The vertical singlet–triplet gap of phenalenone, by partitioning

Phenalenone, C₁₃H₈O, has the SMILES O=C1C=Cc2cccc3cccc1c23, whose order numbers its heavy atoms. It is held planar, with these (y, z) in Å: O1 (−0.09, 3.64), C2 (0.35, 2.49), C3 (1.79, 2.21), C4 (2.28, 0.94), C5 (1.41, −0.22), C6 (1.91, −1.51), C7 (1.04, −2.63), C8 (−0.33, −2.45), C9 (−0.89, −1.14), C10 (−2.29, −0.92), C11 (−2.80, 0.37), C12 (−1.93, 1.48), C13 (−0.55, 1.30), C14 (−0.01, −0.02). Hydrogens lie on the outer bisectors, with C–H = 1.09 Å. Ĥ is the Coulomb Hamiltonian of 8 of its 14 valence π electrons (86 electrons in all are frozen) in 8 orbitals: π₄² π₅² π₆² π₇² of Hartree–Fock (RHF) in 6-31G, and the lowest 4 of the 7 virtual π combinations closest to the STO-3G space. Its rounded integrals define a finite-basis problem, not the continuum one. Energies are in mEh, with totals counted from E(RHF) = −571.614 Eh. The Fock levels are π₄ −422 (21% on C8), π₅ −360 (21% on C3), π₆ −337 (21% on C9), π₇ −293, π₈ 87, π₉ 195 (24% on C14), π₁₀ 222 (20% on C10) and π₁₁ 236. Percentages are uncertified weights of orbitals on atoms and, below, of vectors in excitations i → a of the RHF determinant (only the largest are listed). The active orbitals are then relaxed to minimize the mean energy of the two states below (CASSCF), and keep their names.

Bound G = E(triplet) − E(singlet) between the lowest states of each spin in these orbitals (labels in Cs), from growing sets of perturbatively selected configurations. Bounds are rounded outwards. Widths are taken from the printed bounds; other table entries, intermediate steps and diagnostics use unrounded values.

As an exception, the bounds on G come from the printed bounds on the two energies. The Ritz bound U is rounded up.

Each set starts from the heaviest configuration in its spin's lowest state, as found by an untimed diagonalization. The kept configurations give a Ritz bound U, with residual r. Replacing Ĥ's block among the others by anything smaller gives a lower bound, as a small Schur complement. Two choices are a flat floor q, and a scaled diagonal U + κ(D − U), with D each configuration's mean energy. The best q and κ are found from that whole block, and proved by Cholesky factorizations. For small r, the scaled bound is usually about U − e₂/κ, where e₂ = Σr²/(D − U) is the second-order correction.

The singlet (1764 ¹A′ states) starts from RHF's occupations. Its largest second-order terms are 7.47 (π₆ π₇ → π₈ π₉), 5.85 (π₆² → π₉²) and 4.85 (π₇² → π₈²). With a residual norm of 197.59 and q = 119, the flat bound is 60.03 − √(58.97² + 197.59²) ≈ −146.2.
kept | ms | U | ‖r‖ | q | flat bound | e₂ | κ | scaled bound | state that limits κ
1 | 1500 | 1.1 | 198 | 119 | −146.2 | 66.4 | 0.31 | −124.4 | 28% π₇² → π₈²
7 | 1600 | −20.8 | 173 | 126 | −137.8 | 43.2 | 0.41 | −103.7 | 35% π₆ → π₈
28 | 1400 | −47.7 | 117 | 130 | −111.3 | 16.8 | 0.46 | −82.4 | 18% π₆ → π₈
107 | 1300 | −61.4 | 70.8 | 152 | −89.3 | 4.73 | 0.52 | −71.5 | 32% π₆ → π₈
312 | 1500 | −65.4 | 39.9 | 193 | −72.9 | 1.30 | 0.59 | −67.9 | 7.5% π₅ π₇² → π₈² π₁₁
794 | 2800 | −66.66 | 17.2 | 439 | −67.31 | 0.218 | 0.69 | −67.01 | 11% π₅² π₇ → π₈ π₁₀ π₁₁
With 312 kept, the scaled bound is 1.0 under the uncertified −66.902, and the flat one 6.0. Plain U − e₂ is no bound: with 1 kept it gives −65.3, above that −66.902.

The triplet (2352 ³A′ states) starts from π₇ → π₈. Left outside is a state that is 61% π₅ → π₈, too low for a useful κ. With a residual norm of 193.72 and q = 92, the flat bound is 104.93 − √(12.93² + 193.72²) ≈ −89.3.
kept | ms | U | ‖r‖ | q | flat bound | e₂ | κ | scaled bound | state that limits κ
1 | 2200 | 117.9 | 194 | 92 | −89.3 | – | – | – | 61% π₅ → π₈
7 | 4200 | 85.7 | 166 | 93 | −77.3 | 47.8 | 0.04 | −68.6 | 60% π₅ → π₈
33 | 3700 | 67.1 | 141 | 116 | −59.8 | 30.8 | 0.25 | −16.6 | 60% π₆ → π₈
133 | 3000 | 47.2 | 97.3 | 227 | −2.9 | 11.6 | 0.45 | 20.8 | 15% π₆ π₇ → π₈²
399 | 3700 | 37.0 | 57.1 | 264 | 19.1 | 3.20 | 0.58 | 30.8 | 21% π₆ → π₁₁
1058 | 6100 | 33.92 | 26.9 | 341 | 31.22 | 0.596 | 0.70 | 33.01 | 4.8% π₆² → π₈ π₉
With 399 kept, the scaled bound is 2.5 under the uncertified 33.250, and the flat one 14. Plain U − e₂ is no bound: with 7 kept it gives 37.9, above that 33.250. Ignoring the signs outside the kept 399, as Gershgorin's discs do, would cut κ from 0.58 to −1.09.

Row by row, with the better lower bound, G lies in [−90.4, 242.3], [−47.8, 189.4], [31.1, 149.5], [82.2, 118.7], [96.2, 104.9] and [99.67, 100.93]. The last is [2.712, 2.747] eV, with a width of 1.3% of the uncertified |G| = 100.2 mEh. In this space the singlet is lower, as row 3 is the first to show.